Casimir bounds for Cu₃Ni₃ as a triangle with a dangling site on each vertex

Sites 1, 2, 3 are Cu²⁺ (s = 1/2); sites 4, 5, 6 are Ni²⁺ (s = 1). H = Σ J Sᵢ·Sⱼ over 6 bonds (model values, cm⁻¹):
J = 20 on 1–4, 2–5, 3–6
J = −20 on 1–2, 1–3, 2–3
Bound E₀, the lowest of its 216 energies, by splitting H into solvable pieces.

Bounds are rounded outwards (lower ones down, upper ones up). Gaps, the slack and its shares come from the printed numbers.

If H is a sum of pieces, E₀ is at least the sum of their lowest eigenvalues. S(A) sums the spins on the sites A, so S(A)² = Σ s(s+1) + 2Σ Sᵢ·Sⱼ. Two such spins of sizes a and b, coupled to c (written a ⊗ b → c), have S(A)·S(B) = [c(c+1) − a(a+1) − b(b+1)]/2. Images are under the 6 symmetries generated by (2 3)(5 6) and (1 2)(4 5).

Minimizing each bond, E₀ ≥ −3×20×(1/2)×(1/2) − 3×20×(1/2)×(1 + 1) = −75. Stars such as S₁·S(2,3,4) gain nothing. Triangles such as S(1,2,3)² gain nothing.

Any state's mean energy bounds E₀ from above. A collinear state with 4, 5, 6 down satisfies every bond and gives −3×10 − 3×5 = −45. In a coupled state Sᵢ acts as gᵢS(A) (projection theorem), with g = 1 at first. Joining A to B adds the energy K times the product S(A)·S(B), where K = Σ J gᵢgⱼ over the bonds between them:
  S₁ with S₄, 1/2 ⊗ 1 → 1/2: product (0.75 − 0.75 − 2)/2 = −1, K = 20, energy −20; g scales by (0.75 − 1)/0.75 = −1/3 and 4/3.
  S₃ with S₆, 1/2 ⊗ 1 → 1/2: product (0.75 − 0.75 − 2)/2 = −1, K = 20, energy −20; g scales by (0.75 − 1)/0.75 = −1/3 and 4/3.
  S(1,4) with S(3,6), 1/2 ⊗ 1/2 → 1: product (2 − 0.75 − 0.75)/2 = 0.25, K = −20×(−1/3)×(−1/3) = −20/9, energy −5/9; g scales by 1/2 and 1/2.
  S₂ with S₅, 1/2 ⊗ 1 → 1/2: product (0.75 − 0.75 − 2)/2 = −1, K = 20, energy −20; g scales by (0.75 − 1)/0.75 = −1/3 and 4/3.
  S(1,3,4,6) with S(2,5), 1 ⊗ 1/2 → 3/2: product (3.75 − 2 − 0.75)/2 = 0.5, K = −2×20×(−1/3)×(−1/6) = −20/9, energy −10/9.
So E₀ ≤ −3×20 − 5/9 − 10/9 = −185/3, with S = 3/2.

method | certified E₀ | relative gap to −65.934
6 bonds | ≥ −75.000 | 14%
+ 12 stars | ≥ −75.000 | 14%
+ 1 triangle | ≥ −75.000 | 14%
+ mixtures of S(A)², S(B)², S(A)·S(B) (<0.1 s) | ≥ −75.000 | 14%
SDP, ⟨O†O⟩ ≥ 0 for O linear in the spins (4 moments, <0.1 s) | ≥ −118.485 | 80%
SDP, O quadratic (21 moments, <0.1 s) | ≥ −66.219 | 0.43%
collinear | ≤ −45.000 | 32%
coupled | ≤ −61.666 | 6.5%
diagonalization (blocks ≤ 17, <0.1 s) | −65.935 to −65.934 | 0

Uncertified ⟨Sᵢ·Sⱼ⟩, averaged over images, in the ground state (coupled state in brackets): 0.155 (0.028) on 1–2, −0.944 (−1.000) on 1–4. The last split's slack, −65.934 + 75 = 9.066, divides among its pieces by how far their means in that state (from unrounded correlations) exceed their minima:
piece | mean | minimum | share with images
−20 S₁·S₂ | −3.11 | −5 | 63%
20 S₁·S₄ | −18.87 | −20 | 37%

Diagonalization finds S = 3/2 for the ground state. It puts other total spins, led by 1/2, above −62.284, so at least 3.65 cm⁻¹ higher.